A bound from hypervirial identities for a quartic-plus-sextic potential in two dimensions

(a) A particle in two dimensions has H = −∇² + V with V = 2r⁶ + 4r⁴ (ħ²/2m = 1). E₀ is its lowest energy with angular momentum ℓ = 1. Bound E₀ from below using only the relations between the moments of an eigenstate.
(b) As in (a), with V = 4r⁶ + 4r⁴.
(c) As in (a), with V = 9r⁶ + 4r⁴.

Bounds are rounded outwards (lower ones down, upper ones up). Gaps and percentages come from the rounded numbers as printed.

(a) Writing ψ = re^(iθ)f(r) makes f a radial function in 4 dimensions, with ∇²f = f″ + 3f′/r and weight r³.

In an eigenstate the commutator of H with rⁿ⁺¹ d/dr averages to zero. Eliminating f′² by the equation of motion leaves E⟨rⁿ⟩ = ⟨rⁿV + rⁿ⁺¹V′/(2n + 2)⟩ − (n(n − 2)(n + 2)/(4(n + 1)))⟨rⁿ⁻²⟩. A combination of these reads E⟨w⟩ = ⟨wU⟩, and if its weight w(r) is positive then E ≥ inf U.

Here
  n = 2: E⟨r²⟩ = ⟨4r⁸ + 20r⁶/3⟩
  n = 4: E⟨r⁴⟩ = ⟨16r¹⁰/5 + 28r⁸/5 − 12r²/5⟩
  n = 6: E⟨r⁶⟩ = ⟨20r¹²/7 + 36r¹⁰/7 − 48r⁴/7⟩
The weight w = r⁶ − 2r⁴ + 4r²/3 = r²(r² − 1)² + r²/3 gives wU = 20r¹²/7 − 44r¹⁰/35 − 88r⁸/15 + 80r⁶/9 − 48r⁴/7 + 24r²/5, and
  (3r⁴ − 6r² + 4)(U − 18/5) = 60r¹⁰/7 − 132r⁸/35 − 88r⁶/5 + 238r⁴/15 + 36r²/35 = r²(r² − 1)²(60r⁴/7 + 468r²/35 + 4/7) + 382r⁴/105 + 16r²/35 ≥ 0
so E₀ ≥ 18/5 = 3.6.

Upper bound. The mean energy of any trial state is at least E₀. The state f = e^(−ar²/2) has ⟨rⁿ⁺²⟩/⟨rⁿ⟩ = (n + 4)/(2a), and kinetic energy 2a. So ⟨H⟩ = 2a + 48/a³ + 24/a², which has a minimum near a = 3.54, and a = 7/2 gives E₀ ≤ 7 + 384/343 + 96/49 = 3457/343 < 10.08.

So 3.60 ≤ E₀ ≤ 10.08, a gap of 66% of the height above the bottom of the well. Numerically (uncertified) E₀ ≈ 9.875. On the same scale the lower bound misses it by 64%, and the upper by 2.1%.

(b) Here
  n = 2: E⟨r²⟩ = ⟨8r⁸ + 20r⁶/3⟩
  n = 4: E⟨r⁴⟩ = ⟨32r¹⁰/5 + 28r⁸/5 − 12r²/5⟩
  n = 6: E⟨r⁶⟩ = ⟨40r¹²/7 + 36r¹⁰/7 − 48r⁴/7⟩
The weight w = r⁶ − 5r⁴/3 + r² = r²(r² − 1)² + r⁴/3 gives wU = 40r¹²/7 − 116r¹⁰/21 − 4r⁸/3 + 20r⁶/3 − 48r⁴/7 + 4r², and
  (3r⁴ − 5r² + 3)(U − 15/4) = 120r¹⁰/7 − 116r⁸/7 − 4r⁶ + 35r⁴/4 − 51r²/28 + 3/4 = (r² − 3/4)²(120r⁶/7 + 64r⁴/7 + r²/14 + 4/3) + 50r⁴/21 + 31r²/224 ≥ 0
so E₀ ≥ 15/4 > 3.7.

Upper bound. The state f = e^(−ar²/2) has ⟨rⁿ⁺²⟩/⟨rⁿ⟩ = (n + 4)/(2a), and kinetic energy 2a. So ⟨H⟩ = 2a + 96/a³ + 24/a², which has a minimum near a = 3.93, and a = 4 gives E₀ ≤ 8 + 3/2 + 3/2 = 11.

So 3.7 ≤ E₀ ≤ 11.0, a gap of 68% of the height above the bottom of the well. Numerically (uncertified) E₀ ≈ 10.73. On the same scale the lower bound misses it by 66%, and the upper by 2.5%.

(c) Here
  n = 2: E⟨r²⟩ = ⟨18r⁸ + 20r⁶/3⟩
  n = 4: E⟨r⁴⟩ = ⟨72r¹⁰/5 + 28r⁸/5 − 12r²/5⟩
  n = 6: E⟨r⁶⟩ = ⟨90r¹²/7 + 36r¹⁰/7 − 48r⁴/7⟩
The weight w = r⁶ − 3r⁴/2 + 3r²/4 = r²(r² − 3/4)² + 3r²/16 gives wU = 90r¹²/7 − 576r¹⁰/35 + 51r⁸/10 + 5r⁶ − 48r⁴/7 + 18r²/5, and
  (4r⁴ − 6r² + 3)(U − 24/5) = 360r¹⁰/7 − 2304r⁸/35 + 102r⁶/5 + 4r⁴/5 + 48r²/35 = r²(r² − 2/3)²(360r⁴/7 + 96r²/35 + 6/5) + 124r⁴/105 + 88r²/105 ≥ 0
so E₀ ≥ 24/5 = 4.8.

Upper bound. The state f = e^(−ar²/2) has ⟨rⁿ⁺²⟩/⟨rⁿ⟩ = (n + 4)/(2a), and kinetic energy 2a. So ⟨H⟩ = 2a + 216/a³ + 24/a², which has a minimum near a = 4.56, and a = 5 gives E₀ ≤ 10 + 216/125 + 24/25 = 1586/125 < 12.69.

A more flexible state does better. Take f = (1 + 2r²)φ with φ = e^(−3r²), so that f′/φ = −12r³ − 2r. Averaging over the normalized φ², ⟨rⁿ⁺²⟩/⟨rⁿ⟩ = (n + 4)/12, so ⟨r²⟩ = 1/3, ⟨r⁴⟩ = 1/6, ⟨r⁶⟩ = 1/9, ⟨r⁸⟩ = 5/54 and ⟨r¹⁰⟩ = 5/54. Then
  norm = ⟨4r⁴ + 4r² + 1⟩ = 2/3 + 4/3 + 1 = 3
  kinetic = ⟨144r⁶ + 48r⁴ + 4r²⟩ = 16 + 8 + 4/3 = 76/3
  potential = ⟨36r¹⁰ + 52r⁸ + 25r⁶ + 4r⁴⟩ = 10/3 + 130/27 + 25/9 + 2/3 = 313/27
and E₀ ≤ (76/3 + 313/27)/3 = 997/81 < 12.31.

So 4.80 ≤ E₀ ≤ 12.31, a gap of 62% of the height above the bottom of the well. Numerically (uncertified) E₀ ≈ 12.204. On the same scale the lower bound misses it by 61%, and the upper bounds 12.69 and 12.31 by 4.0% and 0.87%.